Weighted clusters for the spin-1/2 ring-exchange model on a bond-depleted body-centred cubic lattice, J = (0.3, 1, 1, 0.2), K = 0.1

Spins 1/2 sit on an infinite body-centred cubic lattice with 1/4 of its bonds removed. Its 3D cell has three sites (A1, A2, B), and A2(1,0,0) is A2 shifted by (1,0,0) cells. Each cell's nine bonds form four symmetry classes:
class 1, J₁ = 0.3: A1–A2(1,0,0), A1–A2(0,−1,0) (making chains)
class 2, J₂ = 1: A1–B, A1–B(−1,−1,0), A2–B(−1,0,−1), A2–B(0,1,−1) (making one-dimensional strands)
class 3, J₃ = 1: A1–B(−1,0,0), A2–B(0,0,−1) (making three-site paths)
class 4, J₄ = 0.2: A1–A2 (making dimers)
H = Σ J Sᵢ·Sⱼ + K Σ R counts each bond once, with K = 0.1 and ħ = 1. Each cell has a term R on the rings A1–A2(0,−1,0)–B(0,0,−1)–A2, A1–A2–A1(0,1,0)–B(−1,0,0), A1–A2–B(0,0,−1)–A2(1,0,0) and A1–A2(1,0,0)–A1(1,0,0)–B. It is the cyclic permutation of the four spins plus its inverse. Bound the ground-state energy per site, e.

Bounds are rounded outwards (lower ones down, upper ones up). Gaps and percentages come from the printed numbers.

Let c₁, c₂, c₃, c₄ be the means of ⟨S·S⟩ over each class and r that of ⟨R⟩ over the rings. Then e = 0.2 c₁ + (4/3)c₂ + (2/3)c₃ + (1/15)c₄ + (2/15)r. One bond has S·S = −3/4, 1/4 at total spin 0, 1, with levels −0.225, 0.075 in class 1; −0.75, 0.25 in classes 2 and 3; −0.15, 0.05 in class 4. R lies between −2 and 2. Term by term, e ≥ −(2/3) × 0.225 − 2 × 0.75 − (1/3) × 0.15 − (4/3) × 0.2 > −1.9667.

Any state bounds e from above. These repeat a unit along the given cell vectors, perhaps with commuting or disjoint gates on top, so that interval arithmetic can evaluate them on the infinite lattice.
optimized unit | repeated by | e ≤
six unentangled spins | (1,1,−2) (1,0,0) (0,1,0) | −0.5666
one 6-site cluster | (1,1,−2) (1,0,0) (0,1,0) | −0.6103
one 6-site cluster joined by two 3-site gates | (1,1,−2) (1,0,0) (0,1,0) | −0.6545

For Anderson's cluster bound, spread one cell's total couplings, 0.6 for c₁, 4 for c₂, 2 for c₃, 0.2 for c₄ and 0.4 for r, over the matching terms in a cluster, to make an operator W. Averaged over its symmetry copies, ⟨W⟩ = 3e in the ground state, so e ≥ λ/3 for its lowest eigenvalue λ. The weights can be tuned, and other terms added with weights that cancel over equivalent places, since neither changes that average. These are six of 50 clusters tried with tuned weights, each the best trade-off of bound and simplicity in its size range, except III, picked as a weaker contrast:
I, a square with two of its 15 neighbours: A1, A2, A1(−1,0,0), B(−1,0,0), A1(0,1,0), A2(−1,−1,1)
II, a square with four of its 15 neighbours: A1, B, A1(1,1,0), A2(1,0,0), A1(1,0,0), A2(0,0,1), A2(1,0,1), A2(0,−1,1)
III, a class-4 bond with six of its ten neighbours: A1, A2, B(−1,0,0), B(0,0,−1), A1(−1,0,0), A1(0,1,0), A2(1,0,0), A2(0,−1,0)
IV, B with its six neighbours and four further sites: B, A1(1,0,0), A2(0,0,1), A1(0,0,1), A2(1,0,0), B(1,0,−1), B(−1,0,1), A1, A1(1,1,0), A2(1,0,1), A2(0,−1,1)
V, B with its six neighbours and six further sites: B, A1(1,0,0), A2(0,0,1), A1(0,0,1), A2(1,0,0), A1, A1(1,1,0), A2(1,0,1), A2(0,−1,1), B(1,1,0), B(−1,−1,0), B(1,0,−1), B(−1,0,1)
VI, a class-2 square with ten of its 16 neighbours and two further sites: A1, B, A2(0,−1,1), B(−1,−1,0), B(−1,0,0), B(0,−1,0), A1(1,0,0), A1(0,−1,0), A2(0,0,1), A2(−1,−1,1), A1(−1,0,1), A2(1,−1,0), A1(0,0,1), A2(1,0,0), A2(0,−1,0), A1(−1,−1,1)

The table has certified lower bounds on e, with the number of free weights in brackets. The gap is from a row's best bound to the best trial state's energy, relative to 0.6878, that state's depth below the infinite-temperature energy 1/30.
cluster | sites | bonds by class | equal weights | tuned weights | added pair terms | added four-site terms | gap | seconds
I | 6 | 2+3+1+1 | −0.8450 | −0.8432 (4) | −0.8432 (5) | −0.8432 (11) | 27% | 0.1
II | 8 | 2+4+2+1 | −0.7735 | −0.7705 (2) | −0.7660 (5) | −0.7577 (29) | 15% | 0.3
III | 8 | 4+4+2+1 | −0.9030 | none free | none free | none free | 36% | 0.1
IV | 11 | 4+4+4+2 | −0.8578 | −0.7533 (1) | −0.7532 (2) | none free | 14% | 0.3
V | 13 | 4+8+4+2 | −0.9342 | −0.7523 (2) | −0.7520 (3) | not run | 14% | 0.6
VI | 16 | 8+8+6+4 | −0.8713 | −0.8266 (3) | −0.8218 (8) | not run | 24% | 21
On V, tuned weights close 65% of the gap from −0.9342 and added pair terms 0.11%. The 13 sites of V beat the 16 of VI by 0.0698.

Number the sites of IV from 1 to 11. Each row's terms share its weight evenly.
for | terms | equal weight | mean in a ground state of that W | tuned weight
c₁ | 4–10, 4–11, 5–8, 5–9 | 0.6 | −0.123 | 0.6
c₂ | 1–8, 1–9, 1–10, 1–11 | 4 | −0.353 | 4
c₃ | 1–2, 1–3 | 1 | −0.258 | 1.9
c₃ | 4–7, 5–6 | 1 | −0.711 | 0.1
c₄ | 2–5, 3–4 | 0.2 | −0.067 | 0.2
r | 2–5–9–1, 4–3–1–10, 4–11–1–3, 8–5–2–1 | 0.4 | −0.264 | 0.4
Equal weights let c₃ be −0.711 on 4–7 but −0.258 on the equivalent 1–2. Tuning gives these two terms the weights 0.050 and 0.95, and both means become −0.304 in a mixture of the tuned W's lowest states. For total Sᶻ = 1/2, 3/2, 5/2, 7/2, 9/2, W's lowest levels are −2.2606, −2.2606, −2.2606, −2.1452, −1.9131, and no other sector goes below the least of them. With these rounded weights, interval Cholesky factorization proves W ≥ −2.2606, so e ≥ −0.7536. The table's −0.7533 comes from a separate certificate, with the weights tuned to seven decimals.

The best lower bound is the table's entry for V with added pair terms, whose certificate isn't printed. So −0.7520 ≤ e ≤ −0.6545, which is 0.0879 to 0.1854 below the unentangled state's −0.5666. Diagonalizing 18 sites with periods (2,0,0) (1,2,−1) (1,−1,−1) gives an uncertified −0.6383, which the upper bound rules out for the infinite lattice.
uncertified mean | optimum of cluster V | best trial state | difference × coefficient in e
c₁ | −0.3555 | −0.2264 | 0.0258
c₂ | −0.3301 | −0.2744 | 0.0743
c₃ | −0.3134 | −0.3438 | −0.0203
c₄ | −0.2194 | −0.2189 | 0.00003
r | −0.1289 | 0.0029 | 0.0176
The last column adds up to 0.0974, which differs from cluster V's gap of 0.0975 owing to rounding.

Retuning cluster V, without added terms, at other values of K gives these bounds, beside some of its uncertified means:
K | e ≥ | r
−0.5 | −1.1698 | 1.28
−0.3 | −0.9511 | 0.65
−0.1 | −0.8020 | 0.43
0.3 | −0.8904 | −0.82
0.5 | −1.1528 | −1.16
0.9 | −1.8135 | −1.29
Used as a trial state at another K, the original ground state has energy e + ((4/3)r)(K − 0.1), which can't be below that row's bound. Since e ≤ −0.6545, K = 0.3 gives r ≥ (−0.8904 + 0.6545)/(4/15) ≥ −0.885 and K = −0.1 gives r ≤ (−0.8020 + 0.6545)/(−4/15) ≤ 0.554.